Barta's bound for the XY model on a 12-site fragment of the triangular lattice

For 12 spins 1/2, H = Σ (−SᵢˣSⱼˣ − SᵢʸSⱼʸ) over 19 bonds: the path 6–7–…–12, 1–2, 1–4, 1–5, 2–5, 3–4, 3–6, 3–7, 4–5, 4–7, 6–8, 7–9, 9–11, 10–12. Bound the lowest energy E with total Sᶻ = 0, and the step from E to the lowest energy with Sᶻ = 1.

Bounds are rounded outwards (lower ones down, upper ones up) unless marked “about”, and the stars' minima are rounded down. Errors and the step's range come from the printed bounds.

Every exchange element is −1/2, though the graph has odd loops, so E ≥ min Hψ/ψ for any ψ > 0 on the 924 configurations with 6 spins down. If a counts antiparallel bonds, ψ = 1 has Hψ/ψ = −0.5a. As a is at most 14 and averages 19×2×6×6/(12×11) = 114/11, −7 ≤ E ≤ −5.181.

Take ψ = tᵃ with t = 1.13. Exchanging an antiparallel bond's spins adds −½t^(the change in a) to the diagonal energy. The worst configuration at each a:
a | configurations | down spins of the worst | Hψ/ψ
14 | 24 | {2,4,6,7,10,11} | −½(2 + 9t⁻¹ + 2t⁻² + t⁻³) ≥ −6.112
13 | 84 | {1,3,5,6,9,10} | −½(t + 4 + 8t⁻¹) ≥ −6.105
12 | 160 | {1,3,5,6,10,11} | −½(3t² + 2t + 7t⁻¹) ≥ −6.143
11 | 232 | {2,3,4,7,9,10} | −½(3t² + 5t + 1 + 2t⁻¹) ≥ −6.126
10 | 176 | {1,3,4,7,9,10} | −½(t³ + 3t² + 4t + 2) ≥ −5.897
9 | 80 | {1,3,4,5,10,11} | −½(t⁵ + 2t² + 4t + 2t⁻¹) ≥ −5.344
8 | 86 | {1,4,5,7,8,9} | −½(3t³ + 3t² + 2t) ≥ −5.210
7 | 40 | {1,4…8} | −½(2t³ + 3t + 2) ≥ −4.138
6 | 24 | {2,3,6,7,8,9} | −½(t⁵ + 3t³ + 2t) ≥ −4.216
5 | 12 | {1,3,4,6,7,8} | −½(t⁵ + 2t³ + t + 1) ≥ −3.430
4 | 6 | {3,4,6,7,8,9} | −½(4t³) ≥ −2.886
So E ≥ −6.143. Raising t worsens the row a = 12, and lowering it a = 14. Numerically, those values of a hold 28% and 9.1% of the true state's weight.

For comparison, a star of d bonds with Sᶻ = m has its lowest level at −Δ/4 − ½√((d+1)²/4 + (Δ² − 1)m²) if |m| ≤ (d − 1)/2, where Δ = 0 is the zz coupling. Its polarized states, at Δd/4, lie higher. H is half the sum of the stars of 2, 3, 4 and 5 bonds around every site, with the minima −½√(1.5² − 1×0.5²), −4/4, −½√(2.5² − 1×0.5²) and −6/4, so E ≥ ½(−2×0.708 − 7×1 − 2×1.225 − 1.5) = −6.183.

The eigenvector certifies −5.69623 ≤ E ≤ −5.69622. Barta's and Rayleigh's bounds, each optimized, with parameters counted after symmetry and errors relative to that upper end:
  tᵃ (1 parameter): −6.136 (7.7%) and −5.559 (2.4%)
  a factor per bond (8 parameters): −6.021 (5.7%) and −5.620 (1.3%)
  + pairs at distance 2 (15 parameters): −5.777 (1.4%) and −5.6910 (0.092%)
  + all pairs (20 parameters, 0.1 s): −5.736 (0.70%) and −5.69606 (0.0028%)
Rayleigh's best t is about 1.238, and at its unrounded value Barta's bound is about −6.7.

With 5 spins down, such functions give [−5.569, −5.53435]. So by them alone the step lies between −5.569 + 5.69606 = 0.12706 and −5.53435 + 5.736 = 0.20165. That sector's eigenvector certifies [−5.53473, −5.53472], and the two eigenvectors narrow the difference to [0.16149, 0.16151].